Tangent bounds for a 3D quantum dot with 16 electrons (12 up, 4 down) at coupling 8

In the 3D continuum and in oscillator units, 16 electrons (12 up, 4 down) have H = Σ (pᵢ² + rᵢ²)/2 + Σ 8/rᵢⱼ, with 120 pairs. Bound the lowest energy E.

Final and intermediate bounds are rounded outwards (lower ones down, upper ones up), with their coefficients rounded in the safe direction. Gaps come from the printed bounds.

1. No repulsion. The shells hold 1, 3, 6, 2 up and 1, 3 down, with 24 quanta in all, so E ≥ 24 + 24 = 48.

2. One tangent. 1/r is convex in r², so 1/r ≥ 3/(2d) − r²/(2d³) for any d > 0, which leaves a solvable oscillator. The sum of rᵢⱼ² is the particle number times the sum of squared distances from the centre of mass, so only the relative modes soften, to a frequency Ω. Here Ω² = 1 − 128/d³ and the constant is 1440/d. Filling shells, the relative modes give at least (93/2)Ω. At and near the optimized d:
d = 5.14: Ω = √(1 − 128/5.14³) ≥ 0.2396 and E ≥ 3/2 + (93/2)·0.2396 + 1440/5.14 ≥ 292.7
d = 6.4: Ω = √(1 − 128/6.4³) ≥ 0.7153 and E ≥ 3/2 + (93/2)·0.7153 + 1440/6.4 ≥ 259.7

3. A tangent for each kind of pair. Take d = 5.1 for the 48 ↑↓ pairs, 5.2 for the 66 ↑↑ pairs and 5 for the six ↓↓ pairs.
The ↑ and ↓ clouds oscillate against each other at √(1 − 128/5.1³) ≥ 0.1872.
Within ↑ there are at least 75/2 quanta with zero-point motion, at √(1 − 96/5.2³ − 32/5.1³) ≥ 0.2757.
Within ↓ there are at least 15/2 quanta with zero-point motion, at √(1 − 32/5³ − 96/5.1³) ≥ 0.1424.
E ≥ 3/2 + (3/2)·0.1872 + (75/2)·0.2757 + (15/2)·0.1424 + 576/5.1 + 792/5.2 + 72/5 ≥ 292.8.

4. Onsager's smearing. Smear each electron over a ball of radius 0.4R, which can only lower the repulsion, and add an opposite ball of charge 16 and radius R at their centre of mass. The field's energy is positive, a ball's own is 0.6Q²/radius, and the big one's potential at a distance s is at least 16(3R² − s²)/(2R³). So Σ 1/rᵢⱼ ≥ C/R − Σ rᵢⱼ²/(2R³), with C = 1.5·16² − 0.3·16²·0.4² − 0.6·16² − 0.6·16/0.4 ≥ 194.1, where step 2 had 180.
R = 5.1: Ω = √(1 − 128/5.1³) ≥ 0.1872 and E ≥ 3/2 + (93/2)·0.1872 + 1552.8/5.1 ≥ 314.6

5. A determinant. Fill the unit oscillator's orbitals, labelled by Cartesian quanta: (0,0,0) (1,0,0) (0,1,0) (0,0,1) (2,0,0) (1,1,0) (1,0,1) (0,2,0) (0,1,1) (0,0,2) (2,1,0) (1,1,1) for spin up; (0,0,0) (1,0,0) (0,1,0) (0,0,1) for spin down. The pair distribution follows from the form factors ⟨a|e^(ik·r)|b⟩, quoted without e^(−x/2), where x = k²/2. Each mode contributes the Laguerre polynomial Lₙ(y) on the diagonal, and the squared modulus (m!/n!)y^(n−m)[Lₘ^(n−m)(y)]² between m < n quanta, with y half the square of that component of k.
Averaged over directions, the square of the diagonal form factors' sum is 256 − 256x + 1412x²/15 − 556x³/35 + 416x⁴/315 − 188x⁵/3465 + 67x⁶/60060.
Exchange removes the sum of all squared moduli, 12 + 5.8x² − 20x³/21 + 19x⁴/70 − x⁵/693 + 67x⁶/60060 (spin up) and 4 + x² (spin down).
Halving the rest, Σ⟨e^(ik·rᵢⱼ)⟩ = (120 − 128x + 131x²/3 − 112x³/15 + 661x⁴/1260 − 61x⁵/2310)e^(−x). By Fourier transformation, xʲe^(−x) adds to ⟨rˢ⟩ the Gaussian's value times (−s/2)(1 − s/2)…(j − 1 − s/2).
In Σ⟨1/rᵢⱼ⟩ the powers of x count as 1, 1/2, 3/4, 15/8, … times √(2/π), which gives (120 − 64 + 131/4 − 14 + 661/192 − 549/704)·√(2/π) ≤ 61.767.
No particle can lose a quantum, so the centre of mass is in its ground state, and the relative motion has the oscillator energy 24 + 45/2 = 93/2, half of it kinetic.

6. The upper bound. Stretching only the relative coordinates by t gives ⟨H⟩ ≤ 3/2 + 93/(4t²) + 93t²/4 + 494.14/t. At t = 2.2, E ≤ 343.5.

Result: 314.6 ≤ E ≤ 343.5. Relative to the trial energy's rise above step 1, 295.5, the gaps are 17.2% (one tangent), 17.2% (tangents by spin) and 9.8% (Onsager). The trial state's pairs have an rms distance of 2.2·√(16·(93/2)/120) ≈ 5.48 and a mean 1/r of 0.234, where step 2's tangent at d = 5.14 credits them with 0.181.

The smearing and the same determinant at other couplings, with gaps relative to the upper bound's rise above 48:
Coupling 1.6: 120.54 ≤ 3/2 + (93/2)·√(1 − 25.6/3.3³) + 310.56/3.3 ≤ E ≤ 3/2 + (93/4)(1.4² + 1/1.4²) + 98.8272/1.4 ≤ 129.53, a gap of 11.0%
Coupling 4.8: 227.83 ≤ 3/2 + (93/2)·√(1 − 76.8/4.4³) + 931.68/4.4 ≤ E ≤ 3/2 + (93/4)(1.9² + 1/1.9²) + 296.4816/1.9 ≤ 247.92, a gap of 10.0%
Coupling 12: 409.2 ≤ 3/2 + (93/2)·√(1 − 192/5.83³) + 2329.2/5.83 ≤ E ≤ 3/2 + (93/4)(2.5² + 1/2.5²) + 741.204/2.5 ≤ 447.1, a gap of 9.5%
Coupling 20: 571.8 ≤ 3/2 + (93/2)·√(1 − 320/6.87³) + 3882/6.87 ≤ E ≤ 3/2 + (93/4)(3² + 1/3²) + 1235.34/3 ≤ 625.2, a gap of 9.3%
Coupling 40: 904.1 ≤ 3/2 + (93/2)·√(1 − 640/8.63³) + 7764/8.63 ≤ E ≤ 3/2 + (93/4)(3.8² + 1/3.8²) + 2470.68/3.8 ≤ 989.1, a gap of 9.0%